Bottom of the lowest band, from local energies, in a body-centred tetragonal lattice with space group I4

A particle in the infinite continuum has H = −∇² + V, where

V = 0.6 C₁ + 0.4 C₂
C₁ = cos x cos z + cos y cos z
C₂ = cos(2x + y) sin z + cos(x − 2y) sin z

The coordinates are the phases bᵢ·r of the conventional cell's reciprocal basis, so ∇² = ∂x² + ∂y² + 0.75∂z², with energies in units of ħ²b₁²/2m. Reciprocal vectors G = (h, j, l) have integer entries with h + j + l even, and |G|² = h² + j² + 0.75l². Bound the least energy E₀, which is measured from V's mean.

Bounds and percentage ranges are rounded outwards (lower limits down, upper ones up). Percentages come from the printed numbers.

Term by term V ≥ −(0.6×2 + 0.4×2) = −2, and subdividing the cell proves V ≥ v = −1.45. To improve on E₀ ≥ −1.45, write H = (∇ + ∇S)†·(∇ + ∇S) + ε, with S real and periodic. Here ε = V + ∇²S − |∇S|² is the local energy of exp(−S). The first term is nonnegative and annihilates exp(−S), so min ε ≤ E₀ ≤ max ε (Barta).

Build S from C₁ and C₂. Each symmetrized wave C below has −∇²C = tC, so its coefficient in ∇Cᵢ·∇Cⱼ is that in CᵢCⱼ times (tᵢ + tⱼ − t)/2.

wave | t | size at most
C₁ | 1.75 | 2
C₂ | 5.75 | 2
C₃ = cos x cos y | 2 | 1
C₄ = cos 2z | 3 | 1
C₅ = cos 2x + cos 2y | 4 | 2
C₆ = cos x cos y cos 2z | 5 | 1
C₇ = cos x cos y sin 2z | 5 | 1
C₈ = cos 2x cos 2z + cos 2y cos 2z | 7 | 2
C₉ = cos 2x sin 2z + cos 2y sin 2z | 7 | 2
C₁₀ = cos(3x − y) + cos(x + 3y) | 10 | 2
C₁₁ = cos 2x cos 2y sin 2z | 11 | 1
C₁₂ = cos(3x + y) sin 2z + cos(x − 3y) sin 2z | 13 | 2
C₁₃ = cos(3x − y) cos 2z + cos(x + 3y) cos 2z | 13 | 2
C₁₄ = cos(4x + 2y) + cos(2x − 4y) | 20 | 2
C₁₅ = cos(4x + 2y) cos 2z + cos(2x − 4y) cos 2z | 23 | 2

C₁² = 1/2 + C₃ + (1/2) C₄ + (1/4) C₅ + C₆ + (1/4) C₈, so |∇C₁|² = 7/8 + (3/4) C₃ + (1/8) C₄ − (1/16) C₅ − (3/4) C₆ − (7/16) C₈
C₁C₂ = (1/2) C₇ + (1/4) C₉ + (1/2) C₁₁ + (1/4) C₁₂, so ∇C₁·∇C₂ = (5/8) C₇ + (1/16) C₉ − (7/8) C₁₁ − (11/16) C₁₂
C₂² = 1/2 − (1/2) C₄ + (1/2) C₁₀ − (1/2) C₁₃ + (1/4) C₁₄ − (1/4) C₁₅, so |∇C₂|² = 23/8 − (17/8) C₄ + (3/8) C₁₀ + (3/8) C₁₃ − (17/16) C₁₄ + (23/16) C₁₅

For S = s₁C₁ + s₂C₂, ε has mean −0.875 s₁² − 2.875 s₂², and its terms include C₁ times 0.6 − 1.75 s₁ and C₂ times 0.4 − 5.75 s₂.

The coefficients 12/35 and 8/115 would make ∇²S cancel V. Tuned for a term-by-term estimate, S = 0.34 C₁ + 0.069 C₂ gives
ε = −0.114837875 + 0.005 C₁ + 0.00325 C₂ − 0.0867 C₃ − 0.004332875 C₄ + 0.007225 C₅ + 0.0867 C₆ − 0.029325 C₇ + 0.050575 C₈ − 0.0029325 C₉ − 0.001785375 C₁₀ + 0.041055 C₁₁ + 0.0322575 C₁₂ − 0.001785375 C₁₃ + 0.0050585625 C₁₄ − 0.0068439375 C₁₅.
The waves add up to at most 0.4816 in size, so E₀ ≥ −0.597.

Tuned for the true minimum, S = 0.29 C₁ + 0.066 C₂ gives
ε = −0.086111 + 0.0925 C₁ + 0.0205 C₂ − 0.063075 C₃ − 0.001256 C₄ + 0.00525625 C₅ + 0.063075 C₆ − 0.023925 C₇ + 0.03679375 C₈ − 0.0023925 C₉ − 0.0016335 C₁₀ + 0.033495 C₁₁ + 0.0263175 C₁₂ − 0.0016335 C₁₃ + 0.00462825 C₁₄ − 0.00626175 C₁₅.
At (0, 0, 3π/2), ε ≈ −0.293, and subdivision proves −0.301 ≤ ε ≤ 0.19 everywhere.

Since min ε is concave in S, it can be maximized numerically, and then proved by subdivision. The listed waves join S in order of their terms' sizes in the last ε above. The shortfall is measured from the upper end of −0.1185 ≤ E₀ ≤ −0.1184, which Ritz's method and a Schur complement give in 453 fully symmetric functions (the ground state is positive, so it has that symmetry).

waves in S | rounded coefficients of C₁, C₂ | E₀ ≥ | relative shortfall | time
C₁ and C₂ | 0.29, 0.066 | −0.299 | 153% | 93 ms
+ C₃, C₈ | 0.32, 0.061 | −0.221 | 87% | 0.2 s
+ C₆, C₁₁, C₁₂ | 0.34, 0.067 | −0.160 | 35% | 0.4 s
+ C₄, C₅, C₇, C₉, C₁₀, C₁₃, C₁₄, C₁₅ | 0.34, 0.068 | −0.143 | 21% | 4.0 s
+ 15 more from the previous row's ε | 0.34, 0.069 | −0.132 | 11% | 0.9 s

Add one wave to C₁ and C₂ and optimize again, for six of the 13 others. C₃ with a rounded coefficient of −0.067 gives E₀ ≥ −0.230 (removing 38% of the shortfall), C₆ with 0.026 gives −0.247 (29%), C₈ with 0.011 gives −0.253 (25%), C₁₁ with 0.0048 gives −0.291 (4.4%) and C₁₂ with 0.0020 gives −0.290 (5.0%). C₇ removes little or nothing.

Second-order perturbation theory gives −0.6²×(1/2)/1.75 − 0.4²×(1/2)/5.75 ≈ −0.11677, which is provably too high, by 1.3% to 1.5% of |E₀|.